A random-field ferromagnet on the square tube, repeating every 20 sites

The infinite square tube consists of the integer points (x, y, z) with y and z each 0 or 1, with metric R² = x² + y² + z². Spins σ = ±1 have H = −Σ J σσ′ − Σ η σ, with bonds on the pairs at R² = 1. The couplings have period (5,0,0). A cell's sites are a (0,0,0), b (1,0,0), c (2,0,0), d (3,0,0), e (4,0,0), f (0,1,0), g (1,1,0), h (2,1,0), i (3,1,0), j (4,1,0), k (0,0,1), l (1,0,1), m (2,0,1), n (3,0,1), o (4,0,1), p (0,1,1), q (1,1,1), r (2,1,1), s (3,1,1), t (4,1,1). Two letters name a bond, which may cross into the next cell. Unless listed, J = 1 and η = 0.

Sample 1: η = −1 on n; η = 1 on i, q; η = −2 on c, r; η = 2 on d, f, h; η = −3 on o, s; η = 3 on l; η = −4 on e; η = 4 on b, g, j.
Sample 2: η = −1 on n, p; η = 1 on c, e, i, q; η = −2 on h, k; η = 2 on o, r; η = −3 on f; η = 3 on l; η = −4 on j, s; η = 4 on d, g.
Sample 3: η = −1 on c, f, h; η = 1 on g, j; η = −2 on d, i, t; η = 2 on e, o, s; η = 3 on m; η = −4 on r; η = 4 on k.
Sample 4: η = −2 on f; η = 2 on h; η = −3 on r; η = 3 on k; η = −4 on i; η = 4 on g, j.

Bound each sample's ground-state energy per cell, E₀, over all configurations of the infinite lattice.

Per cell, E = −S + 2W, where S is the sum of the strengths |J| and |η|, and W is that sum over the broken (positive) terms. A path of bonds between opposite fields, written [a…b], must break a bond or an end's field. If such paths are weighted so that those through each term add to at most its strength, their total weight is at most W. Those tried here repeat no letter and have at most 6 terms.

Sample 1 has S = 78. Its shortest candidates have 3 terms ([bc], [cd], [ch], [de], [dn], [ej], [hr], [is], [qr]), and the best weights give W ≥ 8. Breaking ej, hr, is, qr, c, d in every cell (a single letter is a field) would pay for these, but gives [bae] no break. Allowing up to 4, 5 terms (41, 152 candidates) gives 12, 14.
The certificate puts weight 1 on [ch], [de], [ej], [qr], [cdi], [dno], [eaf], [hrs], [jts], [jis], [lmn], [lko], [bcmr], [fpto]. So E₀ ≥ −78 + 2·14 = −50.
Setting σ = −1 only on c, d, e, m, n, o, r, s breaks ae, bc, ch, di, ej, hr, is, ko, lm, ot, qr, st, d, so W = 14 and E₀ = −50. The shortest paths proved 57% of W. A ground state can break terms with spare strength only at zero density, and here these are ab, ak, bg, bl, eo, fg, fj, gh, gq, hi, kp, lq, ns, pq, b, e, g, j, l.

Sample 2 has S = 76. Its shortest candidates have 3 terms ([ch], [dn], [ej], [fg], [gh], [hi], [hr], [ij], [is], [kl], [ko], [no], [pq], [rs]), and the best weights give W ≥ 10. Breaking ej, fg, kl, ko, pq, rs, h, i, n in every cell would pay for these, but gives [dns] no break. Allowing up to 4, 5 terms (53, 175 candidates) gives 14, 15.
The certificate puts weight 1 on [dn], [ej], [fg], [gh], [hr], [ij], [kl], [rs], [dis], [fpq], [ots], [okp], [deaf], [kabl], [lmns]. So E₀ ≥ −76 + 2·15 = −46.
Setting σ = −1 only on a, e, f, j, k, n, o, p, s, t breaks ab, de, dn, fg, ij, is, kl, mn, pq, rs, e, h, o, so W = 15 and E₀ = −46. The shortest paths proved 67% of W. Strength is spare on bc, bg, cd, ch, cm, eo, fj, gq, hi, jt, lq, mr, no, pt, qr, c, d, g, j.

Sample 3 has S = 68. Its shortest candidates have 3 terms ([cm], [de], [fg], [fj], [gh], [ij], [is], [jt], [mr], [ot], [rs], [st]), and the best weights give W ≥ 8. Breaking cm, de, mr, ot, g, j, s in every cell would pay for these, but gives [dno] no break. Allowing up to 4, 5 terms (41, 133 candidates) gives 11, 13.
The certificate puts weight 1 on [de], [is], [ij], [mr], [ot], [rs], [dno], [fak], [ghr], [hcm], [kpt], [cblm], [klqr]. So E₀ ≥ −68 + 2·13 = −42.
Setting σ = +1 on the whole cell breaks c, d, f, h, i, r, t, so W = 13 and E₀ = −42. The shortest paths proved 62% of W. Strength is spare on ab, ae, bg, cd, di, ej, eo, fg, fj, fp, gq, hi, jt, ko, mn, ns, pq, st, e, k.

Sample 4 has S = 62. Its shortest candidates have 3 terms ([fg], [fj], [hi], [hr], [ij]), and the best weights give W ≥ 5. Breaking fg, fj, hi, hr, ij in every cell would pay for these, but gives [fak] no break. Allowing up to 4, 5 terms (11, 30 candidates) gives 6, 9.
The certificate puts weight 1 on [fg], [fj], [hr], [hi], [ij], [gqr], [idej], [istj], [klmr]. So E₀ ≥ −62 + 2·9 = −44.
Setting σ = +1 on the whole cell breaks f, i, r, so W = 9 and E₀ = −44. The shortest paths proved 56% of W.

All this took 0.3 s, with the cell's paths already listed.